Is there a gap in a four-state chain with the moves 10 ↔ 23 ↔ 32 and 11 ↔ 30?

Each site of an infinite chain has the states |0⟩, |1⟩, |2⟩, |3⟩, and H = Σhᵢ, where hᵢ acts on 2 consecutive sites as P₁ + P₂, with orthogonal projectors on
P₁: |10⟩ − 3|23⟩ − |32⟩
P₂: 3|11⟩ − |30⟩
Bound Δ, the infimum of the positive spectrum over all finite defects and domain walls between zero-energy states.

All bounds are rounded outwards (lower ones down, upper ones up). The percentage width comes from the printed bounds.

The moves conserve the count N(1) − N(2) + 2N(3). Up to period 3, the repeating patterns on which no term acts are 0, 2, 3, 02, 12, 13, 002, 012, 022, 122 and 133.

Upper bounds. H maps a finite defect in such patterns only to other shapes and positions of it, and any positive level among these is at least Δ. A search of hundreds of defects for low levels gave these examples:
- …333 011 222…, …333 030 222…, …333 1111 222…, …333 1130 222… and …333 1301 222… form a closed class, which stays in place. On it 10H = [[10,−3,−3,0,0], [−3,2,0,−3,0], [−3,0,27,−3,−3], [0,−3,−3,10,0], [0,0,−3,0,1]]. Here there is 1 zero mode, and the next level is at most 0.07024, a root of 500x³ − 2000x² + 1690x − 109.
- …000 1001 222…, …000 2301 222…, …000 3201 222…, …000 2111 222… and …000 2130 222… form a closed class, which stays in place. On it 110H = [[10,−30,−10,0,0], [−30,101,30,−33,0], [−10,30,10,0,0], [0,−33,0,198,−33], [0,0,0,−33,11]]. Here there are 2 zero modes, and the next level is (110 − 3√1199)/110 ≤ 0.05564.
- …333 0001 222…, …333 11001 222…, …333 12301 222…, …333 13201 222…, …333 12111 222… and …333 12130 222… form a closed class, which stays in place. On it 110H = [[11,−33,0,0,0,0], [−33,109,−30,−10,0,0], [0,−30,101,30,−33,0], [0,−10,30,10,0,0], [0,0,−33,0,198,−33], [0,0,0,0,−33,11]]. Here there are 2 zero modes, and the next level is (10 − 3√10)/10 ≤ 0.05132.
- …333 0113 000… reaches more than 1000 shapes. Keeping 3, 10, 40, 200, 1000 of them, always adding the narrowest neighbour (widths up to 5, 6, 8, 21, 88), and minimizing ⟨H²⟩/⟨H⟩, which ignores zero modes, gives Δ ≤ 1.09, 0.613, 0.0463, 0.0447, 0.0447.

On 3 sites, h₁+h₂ splits the strings on which it acts into connected classes:
010 023 032 (and 1 more with this spectrum): [[1,−3,−1], [−3,9,3], [−1,3,1]]/11, eigenvalues 0 (×2), 1
011 030 (and 3 more with this spectrum): [[9,−3], [−3,1]]/10, eigenvalues 0, 1
100 211 230 320 (and 1 more with this spectrum): [[10,0,−30,−10], [0,99,−33,0], [−30,−33,101,30], [−10,0,30,10]]/110, characteristic polynomial x²(110x² − 220x + 101), eigenvalues 0 (×2), 0.714, 1.29
102 210 223 232 322 (and 1 more with this spectrum): [[1,0,0,−3,−1], [0,1,−3,−1,0], [0,−3,9,3,0], [−3,−1,3,10,3], [−1,0,0,3,1]]/11, eigenvalues 0 (×3), 8/11, 14/11
111 130 301: [[18,−3,−3], [−3,1,0], [−3,0,1]]/10, eigenvalues 0, 1/10, 19/10

Lower bounds. Let εₘ be the least nonzero level of m consecutive terms with open ends. Terms more than 1 apart commute, so their products are ≥ 0, and ‖h‖ ≤ 1. Squaring the block and adding its translates, as Knabe did, then gives Δ ≥ (mεₘ − 1)/(m − 1), which no length below makes positive. More flexibly, a semidefinite program makes Σᵢⱼhᵢhⱼ/(m − |i − j|) − γΣhᵢ/m + Y⊗1 − 1⊗Y ≥ 0 on the block, where Y acts on the excited states of m − 1 terms, within each class of strings that they connect. Over all translates Y cancels and only distant products are missing, so H² ≥ γH and Δ ≥ γ.
m | largest matrix | εₘ ≥ | in the class of | unknowns in Y | γ | seconds
2 | 5 | 1/10 | 111 | 2 | fails (≈ −0.80) | 0.02
3 | 13 | 0.0556 | 1001 | 21 | fails (≈ −0.10) | 0.07
4 | 25 | 0.0513 | 11001 | 177 | 0.0159 | 0.9
5 | 63 | 0.0456 | 111111 | 1404 | 0.0169 | 4
6 | 129 | 0.0392 | 1111111 | – | not run | 1

What mattered at m = 5. Each version of that inequality is limited by a worst block state (uncertified), whose products at distance 0, 1, … add up to about the best γ, in units of its energy. With Y = 0 it has <1, 1, 6, 49, 44% of its energy on successive terms, whereas Y forces equal shares.
version | % of its energy in the leading parts of h | products by distance | γ
Y = 0 | P₂: 94, P₁: 6 | 1.000, −1.186, ≈0, ≈0, ≈0 | none
no products beyond distance 1 | P₂: 100 | 1.000, −1.303 | none
full | P₂: 100 | 1.0000, −1.1321, 0.1490, ≈0, ≈0 | 0.0169

So 0.0169 ≤ Δ ≤ 0.0447, a width of 62% of the upper bound.